Order of two Bloch levels at M in a hexagonal lattice with space group P6/m

A particle in the infinite continuum has H = −∇² + V, with

V = −0.2 C₁ − 0.4 C₂ + 0.2 C₃
C₁ = cos x + cos y + cos(x − y)
C₂ = [cos x + cos y + cos(x − y)] cos z
C₃ = cos(3x − 2y) + cos(2x + y) + cos(x − 3y)

The coordinates are the phases bᵢ·r of the cell's reciprocal basis, so ∇² = ∂x² + ∂x∂y + ∂y² + 1.5∂z², with energies in units of ħ²b₁²/2m. Reciprocal vectors G = (h, j, l) have integer entries, and |G|² = h² + hj + j² + 1.5l².

At Bloch vector k = (1/2, 0, 0), sector A is even under (x, y, z) → (x, y, −z) and (−x, −y, −z). Sector B is even under (x, y, −z), and odd under (−x, −y, −z). Bound their lowest levels, E_A and E_B, and Δ = E_B − E_A.

Bounds are rounded outwards (lower ones down, upper ones up), and each term in a sum's upper bound is rounded up. Percentages and bounds on Δ come from the printed numbers.

Term by term V ≥ −(0.2×3 + 0.4×3 + 0.2×3) = −2.4, and subdividing the cell proves V ≥ v = −1.46.

Sector A has symmetrized waves of kinetic energy 0.25, 0.75, 1.75, …, of which 16 are needed.

function | kinetic energy t | mean square
f₁ = cos(x/2) | 0.25 | 1/2
f₂ = cos(x/2 − y) | 0.75 | 1/2
f₃ = cos(3x/2 − y) | 1.75 | 1/2
f₄ = cos(x/2 + y) | 1.75 | 1/2
f₅ = cos(x/2) cos z | 1.75 | 1/4
f₆ = cos(3x/2) | 2.25 | 1/2
f₇ = cos(x/2 − y) cos z | 2.25 | 1/4
f₈ = cos(3x/2 − y) cos z | 3.25 | 1/4
f₉ = cos(x/2 + y) cos z | 3.25 | 1/4
f₁₀ = cos(3x/2) cos z | 3.75 | 1/4
f₁₁ = cos(3x/2 + y) | 4.75 | 1/2
f₁₂ = cos(5x/2 − 2y) | 5.25 | 1/2
f₁₃ = cos(3x/2 − 3y) | 6.75 | 1/2
f₁₄ = cos(x/2 − 3y) | 7.75 | 1/2
f₁₅ = cos(7x/2 − 2y) | 9.25 | 1/2
f₁₆ = cos(5x/2 + y) | 9.75 | 1/2

C₁f₁ = (1/2) f₁ + f₂ + (1/2) f₃ + (1/2) f₄ + (1/2) f₆
C₂f₁ = (1/2) f₅ + f₇ + (1/2) f₈ + (1/2) f₉ + (1/2) f₁₀
C₃f₁ = (1/2) f₁₁ + (1/2) f₁₂ + (1/2) f₁₃ + (1/2) f₁₄ + (1/2) f₁₅ + (1/2) f₁₆
Vf₁ = −0.1 f₁ − 0.2 f₂ − 0.1 f₃ − 0.1 f₄ − 0.2 f₅ − 0.1 f₆ − 0.4 f₇ − 0.2 f₈ − 0.2 f₉ − 0.2 f₁₀ + 0.1 f₁₁ + 0.1 f₁₂ + 0.1 f₁₃ + 0.1 f₁₄ + 0.1 f₁₅ + 0.1 f₁₆

So f₁ has energy θ = 0.25 − 0.1 = 0.15, and squared couplings (after normalization) w₂ = 0.2² = 0.04, w₃ = 0.1² = 0.01, w₄ = 0.1² = 0.01, w₅ = 0.2²/2 = 0.02, w₆ = 0.1² = 0.01, w₇ = 0.4²/2 = 0.08, w₈ = 0.2²/2 = 0.02, w₉ = 0.2²/2 = 0.02, w₁₀ = 0.2²/2 = 0.02, w₁₁ = 0.1² = 0.01, w₁₂ = 0.1² = 0.01, w₁₃ = 0.1² = 0.01, w₁₄ = 0.1² = 0.01, w₁₅ = 0.1² = 0.01 and w₁₆ = 0.1² = 0.01. W = V − v is nonnegative with mean 1.36 in f₁, so Cauchy–Schwarz gives W ≥ |Wf₁⟩⟨Wf₁|/⟨f₁, Wf₁⟩ (Aronszajn). This rank-one term lifts the lowest level of −∇² + v from −1.21 to at least E, for any E between that and the next level, −0.71, at which Σ w/(t + v − E) ≤ 1.36²/(E + 1.21) − 1.36. At E = −0.73 the left side is 0.04/0.02 + 0.04/1.02 + 0.09/1.52 + 0.04/2.52 + 0.02/3.02 + 0.01/4.02 + 0.01/4.52 + 0.01/6.02 + 0.01/7.02 + 0.01/8.52 + 0.01/9.02 ≤ 2.000 + 0.040 + 0.060 + 0.016 + 0.007 + 0.003 + 0.003 + 0.002 + 0.002 + 0.002 + 0.002 = 2.137 and the right is at least 2.493, so E_A ≥ −0.73. V averages 0 in f₂, so f₁ + u f₂ has energy (0.15 − 0.4 u + 0.75 u²)/(1 + u²), and u = 0.3 gives E_A ≤ 0.09.

Sector B starts at t = 0.25, 0.75, 1.75, …, of which 14 are needed.

function | t | mean square
g₁ = sin(x/2) | 0.25 | 1/2
g₂ = sin(3x/2 − y) | 1.75 | 1/2
g₃ = sin(x/2 + y) | 1.75 | 1/2
g₄ = sin(x/2) cos z | 1.75 | 1/4
g₅ = sin(3x/2) | 2.25 | 1/2
g₆ = sin(3x/2 − y) cos z | 3.25 | 1/4
g₇ = sin(x/2 + y) cos z | 3.25 | 1/4
g₈ = sin(3x/2) cos z | 3.75 | 1/4
g₉ = sin(3x/2 + y) | 4.75 | 1/2
g₁₀ = sin(5x/2 − 2y) | 5.25 | 1/2
g₁₁ = sin(3x/2 − 3y) | 6.75 | 1/2
g₁₂ = sin(x/2 − 3y) | 7.75 | 1/2
g₁₃ = sin(7x/2 − 2y) | 9.25 | 1/2
g₁₄ = sin(5x/2 + y) | 9.75 | 1/2

C₁g₁ = −(1/2) g₁ + (1/2) g₂ + (1/2) g₃ + (1/2) g₅
C₂g₁ = −(1/2) g₄ + (1/2) g₆ + (1/2) g₇ + (1/2) g₈
C₃g₁ = −(1/2) g₉ − (1/2) g₁₀ + (1/2) g₁₁ − (1/2) g₁₂ + (1/2) g₁₃ + (1/2) g₁₄
Vg₁ = 0.1 g₁ − 0.1 g₂ − 0.1 g₃ + 0.2 g₄ − 0.1 g₅ − 0.2 g₆ − 0.2 g₇ − 0.2 g₈ − 0.1 g₉ − 0.1 g₁₀ + 0.1 g₁₁ − 0.1 g₁₂ + 0.1 g₁₃ + 0.1 g₁₄

Here θ = 0.25 + 0.1 = 0.35, and w₂ = 0.1² = 0.01, w₃ = 0.1² = 0.01, w₄ = 0.2²/2 = 0.02, w₅ = 0.1² = 0.01, w₆ = 0.2²/2 = 0.02, w₇ = 0.2²/2 = 0.02, w₈ = 0.2²/2 = 0.02, w₉ = 0.1² = 0.01, w₁₀ = 0.1² = 0.01, w₁₁ = 0.1² = 0.01, w₁₂ = 0.1² = 0.01, w₁₃ = 0.1² = 0.01 and w₁₄ = 0.1² = 0.01. Now W has mean 1.56, and E = −0.72 lies between −1.21 and −0.71. The sum is 0.04/1.01 + 0.01/1.51 + 0.04/2.51 + 0.02/3.01 + 0.01/4.01 + 0.01/4.51 + 0.01/6.01 + 0.01/7.01 + 0.01/8.51 + 0.01/9.01 ≤ 0.040 + 0.007 + 0.016 + 0.007 + 0.003 + 0.003 + 0.002 + 0.002 + 0.002 + 0.002 = 0.084, against 1.56²/0.49 − 1.56 ≥ 3.406, so E_B ≥ −0.72. V averages 0.1 in g₄, so g₁ + u g₄ has energy (0.35 + 0.2 u + 0.925 u²)/(1 + 0.5 u²), and u = −0.13 gives E_B ≤ 0.34.

So far −0.81 ≤ Δ ≤ 1.07, which leaves the order open. Now let P project on a sector's n functions of least kinetic energy, listed above or not. Ritz's upper bound ignores the rest. Schur's lower bound keeps the couplings to them, but lowers V to −1.46 among them. Aronszajn's lowers W = V + 1.46 ≥ 0 to WP(PWP)⁻¹PW, and also bounds the second level, which Temple's inequality needs.

sector | n | Ritz (upper) | Schur | Aronszajn | Temple | (upper − best lower)/splitting | time
A | 1 | 0.15 | −0.77 | −0.73 | no bound | 251% | 5 ms
A | 5 | 0.04 | −0.16 | −0.12 | −0.41 | 46% | 6 ms
A | 11 | −0.046 | −0.074 | −0.072 | −0.180 | 7.4% | 6 ms
A | 26 | −0.0608 | −0.0657 | −0.0656 | −0.1080 | 1.4% | 9 ms
A | 58 | −0.06479 | −0.06490 | −0.06490 | −0.06666 | 0.031% | 17 ms
A | 129 | −0.06488806 | −0.06488880 | −0.06488880 | −0.06491148 | 0.00021% | 52 ms
B | 1 | 0.35 | −0.72 | −0.72 | no bound | 305% | 6 ms
B | 5 | 0.326 | 0.251 | 0.260 | −0.121 | 19% | 6 ms
B | 11 | 0.306 | 0.275 | 0.277 | 0.022 | 8.3% | 7 ms
B | 26 | 0.2887 | 0.2847 | 0.2847 | 0.2123 | 1.1% | 9 ms
B | 58 | 0.285489 | 0.285433 | 0.285433 | 0.283405 | 0.016% | 19 ms
B | 129 | 0.2854391 | 0.2854377 | 0.2854377 | 0.2853553 | 0.00040% | 54 ms

Hence 0.35032576 ≤ Δ ≤ 0.35032790, and A is lower. Among all the levels at this k (uncertified), E_A is band 1 and E_B is band 2.

First-order perturbation theory gives Δ = 0.2. Second order gives 0.15 − 0.04/0.5 − 0.04/1.5 − 0.09/2 − 0.04/3 − 0.02/3.5 − 0.01/4.5 − 0.01/5 − 0.01/6.5 − 0.01/7.5 − 0.01/9 − 0.01/9.5 ≈ −0.0300 for A, which is provably too high, by about 10% of |Δ|. For B it gives 0.35 − 0.04/1.5 − 0.01/2 − 0.04/3 − 0.02/3.5 − 0.01/4.5 − 0.01/5 − 0.01/6.5 − 0.01/7.5 − 0.01/9 − 0.01/9.5 ≈ 0.2900, which is provably too high, by about 1.3% of |Δ|.

Against E_A ≈ −0.06489, at n = 11 the Ritz value, −0.04661, is 0.01828 too high and the Schur bound, −0.07318, is 0.00829 too low. The omitted part of the state has mean kinetic energy 4.9 and mean potential −0.01 (uncertified), where the bound assumes −1.46. Giving every omitted function the least of their kinetic energies, 3.75, makes the Schur bound −0.08917, which multiplies its error by 2.9. Using the floor −2.4 instead makes the Schur bound −0.08544, which multiplies its error by 2.5.